Two-electron density-matrix bounds for quintet MnN at 2.2 Å, (10e, 9o)

The bond is stretched from 1.55 to 2.2 Å. H is the Coulomb Hamiltonian of 10 electrons in the 9 natural orbitals of a ⁵B₂ CASSCF/cc-pVDZ solution, with 11 inner orbitals (7 a₁, 2 b₁, 2 b₂) kept full. This finite model is defined by its integrals in double precision, and its lower bounds say nothing about the continuum.

Orbitals (C2v labels; main atomic weights):
1 (b₁): N 2pπ
2 (a₁): σ; N 2p 44%, Mn 4s 35%
3 (b₂): π; Mn 3d 54%, N 2p 46%
4 (b₁): Mn 3dπ
5 (a₁), 6 (a₂): Mn 3dδ
7 (a₁): σ on Mn; Mn 3d 73%, Mn 4s 25%
8 (b₂): π*; N 2p 53%, Mn 3d 45%
9 (a₁): σ*; N 2p 52%, Mn 4s 26%, non-valence 10%

The determinant Φ with occupations |222111100⟩ and unpaired spins up lies at −1203.8318 hartree. E is H's lowest quintet eigenvalue, in millihartree (mEh) from there, and −E will be called the correlation energy. How closely does each positivity condition bound E, and what does it forbid?

Energy bounds are rounded outwards (lower ones down, upper ones up). The gaps and percentages that follow come from the printed numbers, and are rounded down where marked ≥.

⟨H⟩ is linear in the one- and two-electron density matrices (the moments), so its minimum under conditions that every state obeys is a lower bound, here certified in interval arithmetic. The minimizing moments are called the optimum. With annihilators a, occupations n = a†a and their total N, ⟨B†B⟩ ≥ 0 for any linear combination B of monomials aa (D), a†a† (Q) or a†a (G). For aaa (T1) or a†aa (T2), the three-electron terms cancel in ⟨B†B + BB†⟩ ≥ 0. With S_z = S = 2, the sum rules are ⟨X(N↑ − 7)⟩ = ⟨X(N↓ − 3)⟩ = ⟨XS₊⟩ = 0 for X = 1 or a†a. They fix 21 ↑↑, 21 ↑↓ and 3 ↓↓ electron pairs, and 1, 12 and 15 hole pairs. The 1,279 distinct moments fill blocks of these sizes.
operators | A₁ | A₂ | B₁ | B₂
D, Q, ΔS_z = 0 | 25 | 16 | 20 | 20
D, Q, ΔS_z = ±1 | 8 | 8 | 10 | 10
G, ΔS_z = 0 | 50 | 32 | 40 | 40
G, ΔS_z = ±1 | 25 | 16 | 20 | 20
T1, ΔS_z = ±1/2 | 80 | 80 | 82 | 82
T1, ΔS_z = ±3/2 | 16 | 24 | 22 | 22
T2, ΔS_z = ±1/2 | 276 | 249 | 264 | 264
T2, ΔS_z = ±3/2 | 80 | 80 | 82 | 82

H couples Φ by V = 68 mEh to a function with occupations |221111110⟩ that lies Δ = 53 above it, so those two alone reach about Δ/2 − √(V² + Δ²/4) = −46. Full CI (670 ⁵B₂ functions) gives a state Ψ with the leading weights |222111100⟩ 0.228, |221111110⟩ 0.209, |220111120⟩ 0.124, |211111111⟩ 0.121, |212111101⟩ 0.102, |210111121⟩ 0.062 and occupations 1.997, 1.412, 1.162, 1.002, 1.000, 1.000, 1.000, 0.838, 0.589. With such a weight, Φ may lie well above the Hartree–Fock determinant, which would make relative gaps look smaller. Another quintet lies only about 2.5 mEh higher, so an optimum may resemble a mixture of states more than Ψ. Ψ proves E ≤ −393.827 and is numerically exact, so a lower bound's gap to that is its own slack. Among cheaper upper bounds, CISD (121 functions) gives −311, CISDT (397 functions) gives −369 and CISDTQ (625 functions) gives −393.741, with excitations counted by orbital occupations.

In the ladder, Pauli caps each spin orbital at one electron. An eigenvalue is the least value of a condition's mean square over B with coefficients of norm 1, and the last column has those below −10⁻⁵ of the next two conditions, at each optimum.
conditions | E ≥ | gap | gap over −E | seconds | eigenvalues
D | −8776 | 8382.173 | 2128% | 3.2 | Q −3.9, G −22
D+Pauli | −7802 | 7408.173 | 1881% | 1.6 | Q −1.0, G −6.9
DQ | −2267 | 1873.173 | 476% | 1.8 | G −1.5, T1 −0.38
DG | −451.7 | 57.873 | 15% | 2.1 | Q −0.16, T1 −0.14
DQG | −407.27 | 13.443 | 3.4% | 2.5 | T1 −0.030, T2 −0.052
DQG+T1 | −401.39 | 7.563 | 1.9% | 6.4 | T2 −0.044
DQG+T2 | −396.98 | 3.153 | 0.80% | 24 | T1 −0.0093
DQG+T1+T2 | −395.558 | 1.731 | 0.44% | 28 | –

D alone lets orbital 5 [Mn 3dδ] hold 4.24 electrons, and Pauli closes 12% of the D gap.

The D+Pauli optimum violates Q, for example on orbitals 4 [Mn 3dπ] and 6 [Mn 3dδ]. For B = a†₄↑a†₆↑, B†B = (1−n₄↑)(1−n₆↑) = 1 − n₄↑ − n₆↑ + n₄↑n₆↑ has the mean 0.002 in Ψ, but −0.986 in that optimum. In all, Q closes 75% of the D+Pauli gap. Imposing this inequality alone gives E ≥ −7793, or 0.2% of the gain from Q. All of Q on these 2 orbitals gives E ≥ −7792, or 0.2% of that gain.

The DQ optimum violates G, for example on orbitals 3 [π], 6 [Mn 3dδ] and 8 [π*]. Take B₁ = a†₆↑a₃↓ and B₂ = a†₆↑a₈↓.
rounded mean of | Ψ | DQ
B₁†B₁ = n₃↓(1−n₆↑) = n₃↓ − n₃↓n₆↑ | 0.009 | −0.057
B₂†B₂ = (1−n₆↑)n₈↓ = n₈↓ − n₆↑n₈↓ | 0.006 | −0.110
B₁†B₂ = (1 − n₆↑)a†₃↓a₈↓ | 0.005 | −0.290
The last column's −0.110 for B₂ is already impossible, and the cross term makes it worse. For B = B₁ + B₂, ⟨B†B⟩ = −0.057 − 0.110 − 2×0.290 = −0.747, against 0.025 in Ψ. In all, G closes 99.3% of the DQ gap. Imposing this 2×2 block alone gains next to nothing. All of G on these 3 orbitals gains next to nothing.

The DG optimum violates Q, for example on orbital 1 [N 2pπ]. For B = a†₁↑a†₁↓, B†B = (1−n₁↑)(1−n₁↓) = 1 − n₁↑ − n₁↓ + n₁↑n₁↓ has the rounded mean 0.000 in Ψ, but −0.088 in that optimum. In all, Q closes 77% of the DG gap. Imposing this inequality alone gives E ≥ −446.2, or 12% of the gain from Q.

The DQG optimum violates T1, for example on orbitals 2 [σ] and 9 [σ*]. For B = a₉↓a₉↑a₂↓ (braces are anticommutators), {B†, B} = n₂↓n₉↑n₉↓ + (1−n₂↓)(1−n₉↑)(1−n₉↓) = 1 − n₂↓ − n₉↑ − n₉↓ + n₂↓n₉↑ + n₂↓n₉↓ + n₉↑n₉↓ has the mean 0.001 in Ψ, but −0.019 in that optimum. In all, T1 closes 44% of the DQG gap. Imposing this inequality alone gives E ≥ −407.05, or 3.7% of the gain from T1. All of T1 on these 2 orbitals gives E ≥ −406.98, or 4.9% of that gain.

The DQG optimum violates T2, for example on orbitals 1 [N 2pπ], 4 [Mn 3dπ] and 6 [Mn 3dδ]. Take B₁ = a†₆↑a₄↑a₁↓ and B₂ = a†₆↓a₄↓a₁↓.
rounded mean of | Ψ | DQG
{B₁†, B₁} = n₁↓n₄↑(1−n₆↑) + (1−n₁↓)(1−n₄↑)n₆↑ = n₆↑ + n₁↓n₄↑ − n₁↓n₆↑ − n₄↑n₆↑ | 0.043 | 0.049
{B₂†, B₂} = n₁↓n₄↓(1−n₆↓) + (1−n₁↓)(1−n₄↓)n₆↓ | 0.040 | 0.027
{B₁†, B₂} = −[n₁↓ + (1−n₁↓)]a†₄↑a†₆↓a₆↑a₄↓ = −a†₄↑a†₆↓a₆↑a₄↓ | −0.041 | −0.046
In the last column the cross term's size exceeds the Cauchy–Schwarz limit √(0.049×0.027) = 0.036. For B = B₁ + B₂, ⟨B†B + BB†⟩ = 0.049 + 0.027 − 2×0.046 = −0.016, against 0.001 in Ψ. In all, T2 closes 77% of the DQG gap. Imposing this 2×2 block alone gives E ≥ −407.25, or 0.2% of the gain from T2. All of T2 on these 3 orbitals gives E ≥ −407.24, or 0.3% of that gain.

The DQG+T1 optimum violates T2, for example on orbitals 1 [N 2pπ] and 6 [Mn 3dδ]. For B = a†₁↑a₆↓a₆↑, {B†, B} = (1−n₁↑)n₆↑n₆↓ + n₁↑(1−n₆↑)(1−n₆↓) = n₁↑ − n₁↑n₆↑ − n₁↑n₆↓ + n₆↑n₆↓ has the rounded mean 0.000 in Ψ, but −0.003 in that optimum. In all, T2 closes 77% of the DQG+T1 gap. Imposing this inequality alone gains next to nothing. All of T2 on these 2 orbitals gains next to nothing.

The optima's moments, here and above, are uncertified. In this selection, n with no arrow counts both spins, and S is an orbital's spin.
rounded mean of | Ψ | DQG+T1+T2 | DQG+T1 | DQG | DQ
n₁ | 1.997 | 1.804 | 1.688 | 1.598 | 1.006
n₂ | 1.412 | 1.467 | 1.531 | 1.556 | 1.211
n₃ | 1.162 | 1.188 | 1.204 | 1.243 | 1.102
n₄ | 1.002 | 1.002 | 1.002 | 1.000 | 1.071
n₅ | 1.000 | 1.006 | 1.012 | 1.016 | 1.192
n₆ | 1.000 | 1.005 | 1.011 | 1.014 | 1.148
n₇ | 1.000 | 1.012 | 1.025 | 1.032 | 1.142
n₈ | 0.838 | 0.840 | 0.831 | 0.839 | 1.067
n₉ | 0.589 | 0.677 | 0.697 | 0.702 | 1.062
a†₈↑a†₈↓a₃↓a₃↑ | −0.294 | −0.287 | −0.283 | −0.262 | −0.113
a†₉↑a†₉↓a₂↓a₂↑ | −0.290 | −0.251 | −0.246 | −0.237 | −0.004
a†₉↑a†₉↓a₁↓a₁↑ | −0.012 | −0.015 | −0.016 | −0.017 | −0.003
S₅·S₆ | 0.250 | 0.246 | 0.242 | 0.239 | 0.065
S₄·S₆ | 0.249 | 0.244 | 0.240 | 0.236 | 0.117

So −395.558 ≤ E ≤ −393.827. CISD provably holds at least 311/407.27 ≥ 76.3% of the correlation energy by DQG, and 311/395.558 ≥ 78.6% by DQG+T1+T2.